Error bounds on the dipole moment μ_z of HNP⁺

HNP⁺ is linear, in the order H–N–P along z. It has N–H = 1.02 Å and N–P = 1.47 Å. Ĥ is the Coulomb Hamiltonian of 10 electrons (12 more are frozen) in 9 orbitals: 5σ² 6σ² 7σ² 2π⁴ of Hartree–Fock (RHF) in cc-pVDZ, and the span of their 4 most occupied MP2 natural virtuals. Its rounded integrals define a finite-basis problem, not the continuum one. Energies are in mEh, with totals counted from E(RHF) = −395.465 Eh. The Fock levels are 5σ −1470 (64% on N), 6σ −1096 (55% on N), 7σ −832 (82% on P), 2π −754 (69% on N), 3π −77 (66% on P), 8σ 291 (53% on P) and 9σ 477 (48% on H). Percentages are uncertified weights of orbitals on atoms and, below, of vectors in excitations i → a of the RHF determinant (only the largest are listed).

ψ is the lowest of 1436 ¹A₁ states (in C₂v), and A is the dipole moment μ_z, Σqz over all charges q, about the centre of nuclear charge (in D). Operators are projected on these states. Enclose ⟨A⟩ in ψ from the means E, a and standard deviations σ, Δ of Ĥ, A in trial states φ: configuration interaction truncated by excitation rank. A sharp floor under the second level may be used. Bounds are rounded outwards. Widths are taken from the printed bounds; other table entries, intermediate steps and diagnostics use unrounded values.

As an exception, ratios quoted in the text come from the printed numbers. Bounds on sin θ are rounded up, and the worst-case cos θ down.

The one-electron matrix of A has the rounded eigenvalues −5.56, −1.86 (×2), −0.52, 2.78, 4.28 (×2), 5.64, 9.22, and the frozen electrons add −17.90. Filling the unrounded ones from either end with 5 pairs gives A₋ = −32 ≤ A ≤ A₊ = 34.5. Shell by shell, RHF gives −17.900 (frozen electrons) + 2×3.139 (5σ) + 2×4.342 (6σ) − 2×3.251 (7σ) + 4×2.411 (2π) ≈ 0.2. The determinant's Δ² = 4×2.82² (2π → 3π) + 2×2.71² (7σ → 8σ) + 2×1.27² (6σ → 8σ) + 2×1.15² (6σ → 9σ) + 2×0.587² (5σ → 9σ) + … ≈ 7.31², and its σ² = 522² is 31% 2π² → 3π², 16% 5σ 2π → 3π 8σ and 13% 6σ 2π → 3π 9σ. The second ¹A₁ level (95% 2π → 3π), rounded down, is β = 199. A verified Cholesky factorization of Ĥ − β plus a rank-one term proves that only ψ lies below it (this step needs the whole matrix, and is not timed below).

Write ψ = φ cos θ + χ sin θ, with χ ⊥ φ. Any admixture of levels above β adds to the spread of φ's energy, so (Temple, Eckart) tan θ ≤ σ/(β − E), which for CISD is 198.9/(199 + 132.3): at worst, sin θ = 0.515 and cos θ = 0.8571. If B ⪰ 0 has mean b in φ, Cauchy–Schwarz gives ⟨B⟩ ≥ ⟨ψ|B|φ⟩²/b ≥ (b cos θ − Δ sin θ)²/b for a positive bracket (Weinhold). Here a = −0.20 and Δ = 6.235. For B = A + 32 the bracket is 31.80×0.8571 − 6.235×0.515 = 24.04, so ⟨A⟩ ≥ −32 + 24.04²/31.80 ≈ −13.9. For B = 34.5 − A the bracket is 34.70×0.8571 − 6.235×0.515 = 26.53, so ⟨A⟩ ≤ 34.5 − 26.53²/34.70 ≈ 15.

The same steps for each trial state, with the milliseconds taken to find it, give:
φ | dimension | ms | E | σ | a | Δ | sin θ ≤ | lower | upper
RHF | 1 | <0.1 | 0.0 | 522 | 0.21 | 7.31 | 0.935 | −31.4 | 33.7
CISD | 78 | 0.3 | −132.3 | 199 | −0.20 | 6.24 | 0.515 | −13.9 | 14.2
CISDT | 298 | 3 | −134.1 | 185 | −0.03 | 6.16 | 0.485 | −12.5 | 13.1
CISDTQ | 751 | 27 | −144.5 | 52.8 | −0.16 | 6.03 | 0.152 | −2.7 | 2.5
CISDTQ5 | 1163 | 110 | −144.8 | 37.8 | −0.14 | 6.01 | 0.110 | −1.9 | 1.6
CISDTQ56 | 1380 | 180 | −145.1 | 7.86 | −0.15 | 6.01 | 0.0229 | −0.44 | 0.15

The RHF value, 0.205, is first excluded by CISDTQ56, and that proves that correlation in this space lowers ⟨A⟩ by 0.05 to 0.65 D. The sign of ⟨A⟩ is left open. The width at CISDTQ56 is 168% of 0.351, the distance from RHF's 0.205 to the uncertified true −0.146.

Diagonalization (uncertified) gives E₀ = −145.09 and ⟨A⟩ = −0.146, and locates the slack. For some of the trial states, the table compares the bound on sin θ that an exact E₀ would allow with the true value, and then shows what the error χ is made of and how much it changes ⟨A⟩:
φ | E − E₀ | Eckart's √((E − E₀)/(β − E₀)) | true sin θ | χ | unsigned cosine of χ and (A − a)φ | linear term, sin 2θ ⟨χ, Aφ⟩ | ⟨A⟩ − a
CISD | 13 | 0.20 | 0.073 | 71% quadruples | 0.091 | 0.083 | 0.057
CISDT | 11 | 0.18 | 0.068 | 83% quadruples | 0.11 | −0.096 | −0.11
CISDTQ | 0.63 | 0.043 | 0.013 | 51% 5-fold excitations | 0.12 | 0.019 | 0.018
CISDTQ5 | 0.31 | 0.030 | 0.0085 | 92% 6-fold excitations | 0.052 | −0.0053 | −0.0058
CISDTQ56 | 0.010 | 0.0055 | 0.0013 | 83% 7-fold excitations | 0.024 | 0.00038 | 0.00036

At CISDT, the bound on sin θ is 7.1 times the truth: it allows for an error only 344 above E₀, while the root-mean-square excitation is 2730. For CISDT, (A − a)φ is 86% singles and χ mainly quadruples, and taking the two as parallel overstates the linear term 9.1-fold.

With CISDTQ56's sin θ ≤ 0.0229, other observables are bounded too:
observable | range | RHF | a | Δ | lower | upper
occupation of 3π, the number of electrons in that shell | [0, 4] | 0 | 0.143 | 0.510 | 0.120 | 0.169
quadrupole moment Θ_zz, ½Σq(3z² − r²) over all charges q, about the centre of nuclear charge (in ea₀²) | [−23.1, 28.6] | 5.99 | 6.11 | 6.99 | 5.77 | 6.44

Varying N–P, with new orbitals, CISDTQ56 gives:
N–P | β − E | σ | sin θ ≤ | range | a | Δ | lower | upper
1.30 Å | 437 | 5.96 | 0.0137 | [−30.5, 30.7] | −0.47 | 5.59 | −0.64 | −0.31
1.47 Å | 344 | 7.86 | 0.0229 | [−32, 34.5] | −0.15 | 6.01 | −0.44 | 0.15
1.70 Å | 245 | 12.7 | 0.0520 | [−35.1, 39.4] | 0.1 | 6.51 | −0.7 | 1.0
2.00 Å | 167 | 20.8 | 0.124 | [−40.2, 45.6] | 0.02 | 6.92 | −2.3 | 2.5
2.40 Å | 129 | 17.3 | 0.133 | [−46, 55] | −0.2 | 6.57 | −2.8 | 2.5